Bottom of the lowest band, from local energies, in a hexagonal lattice with space group P6₃/mmc

A particle in the infinite continuum has H = −∇² + V, where

V = −0.8 C₁
C₁ = [sin x − sin y − sin(x − y)] sin z

The coordinates are the phases bᵢ·r of the cell's reciprocal basis, so ∇² = ∂x² + ∂x∂y + ∂y² + 1.5∂z², with energies in units of ħ²b₁²/2m. Reciprocal vectors G = (h, j, l) have integer entries, and |G|² = h² + hj + j² + 1.5l². Bound the least energy E₀, which is measured from V's mean.

Bounds are rounded outwards (lower ones down, upper ones up). Percentages come from the printed numbers.

Term by term V ≥ −(0.8×3) = −2.4, and subdividing the cell proves V ≥ v = −2.08. To improve on E₀ ≥ −2.08, write H = (∇ + ∇S)†·(∇ + ∇S) + ε, with S real and periodic. Here ε = V + ∇²S − |∇S|² is the local energy of exp(−S). The first term is nonnegative and annihilates exp(−S), so min ε ≤ E₀ ≤ max ε (Barta).

Build S from C₁. Each symmetrized wave C below has −∇²C = tC, so its coefficient in ∇Cᵢ·∇Cⱼ is that in CᵢCⱼ times (tᵢ + tⱼ − t)/2.

wave | t | size at most
C₁ | 2.5 | 3
C₂ = cos x + cos y + cos(x − y) | 1 | 3
C₃ = cos(2x − y) + cos(x − 2y) + cos(x + y) | 3 | 3
C₄ = cos 2x + cos 2y + cos(2x − 2y) | 4 | 3
C₅ = cos 2z | 6 | 1
C₆ = [cos x + cos y + cos(x − y)] cos 2z | 7 | 3
C₇ = [cos(2x − y) + cos(x − 2y) + cos(x + y)] cos 2z | 9 | 3
C₈ = [cos 2x + cos 2y + cos(2x − 2y)] cos 2z | 10 | 3

C₁² = 3/4 − (1/2) C₂ + (1/2) C₃ − (1/4) C₄ − (3/4) C₅ + (1/2) C₆ − (1/2) C₇ + (1/4) C₈, so |∇C₁|² = 15/8 − C₂ + (1/2) C₃ − (1/8) C₄ + (3/8) C₅ − (1/2) C₆ + C₇ − (5/8) C₈

For S = s₁C₁, ε has mean −1.875 s₁², and its terms include C₁ times −0.8 − 2.5 s₁.

The coefficient −0.32 would make ∇²S cancel V. Tuned for a term-by-term estimate, S = −0.28 C₁ gives
ε = −0.147 − 0.1 C₁ + 0.0784 C₂ − 0.0392 C₃ + 0.0098 C₄ − 0.0294 C₅ + 0.0392 C₆ − 0.0784 C₇ + 0.049 C₈.
The waves add up to at most 1.2114 in size, so E₀ ≥ −1.359.

Tuned for the true minimum, S = −0.23 C₁ gives
ε = −0.0991875 − 0.225 C₁ + 0.0529 C₂ − 0.02645 C₃ + 0.0066125 C₄ − 0.0198375 C₅ + 0.02645 C₆ − 0.0529 C₇ + 0.0330625 C₈.
Subdivision proves −0.696 ≤ ε ≤ 0.59 everywhere.

Since min ε is concave in S, it can be maximized numerically, and then proved by subdivision. The listed waves join S in order of their terms' sizes in the last ε above. The shortfall is measured from the upper end of −0.21467 ≤ E₀ ≤ −0.21466, which Ritz's method and a Schur complement give in 812 fully symmetric functions (the ground state is positive, so it has that symmetry).

waves in S | rounded coefficient of C₁ | E₀ ≥ | relative shortfall | time
C₁ | −0.23 | −0.696 | 224% | 56 ms
+ C₂, C₇ | −0.27 | −0.432 | 101% | 0.2 s
+ C₃, C₆, C₈ | −0.30 | −0.319 | 49% | 1.2 s
+ C₄, C₅ | −0.30 | −0.293 | 36% | 2.0 s
+ 8 more from the previous row's ε | −0.32 | −0.232 | 8.1% | 0.6 s
+ 16 more from the previous row's ε | −0.32 | −0.2174 | 1.3% | 1.2 s

Add one wave to C₁ and optimize again, for six of the seven others. C₂ with a rounded coefficient of 0.15 gives E₀ ≥ −0.485 (removing 44% of the shortfall), C₃ with −0.028 gives −0.479 (45%), C₄ with 0.017 gives −0.599 (20%), C₆ with 0.020 gives −0.536 (33%), C₇ with −0.010 gives −0.528 (35%) and C₈ with 0.016 gives −0.533 (34%).

Second-order perturbation theory gives −0.8²×(3/4)/2.5 ≈ −0.1920, which is provably too high, by about 11% of |E₀|.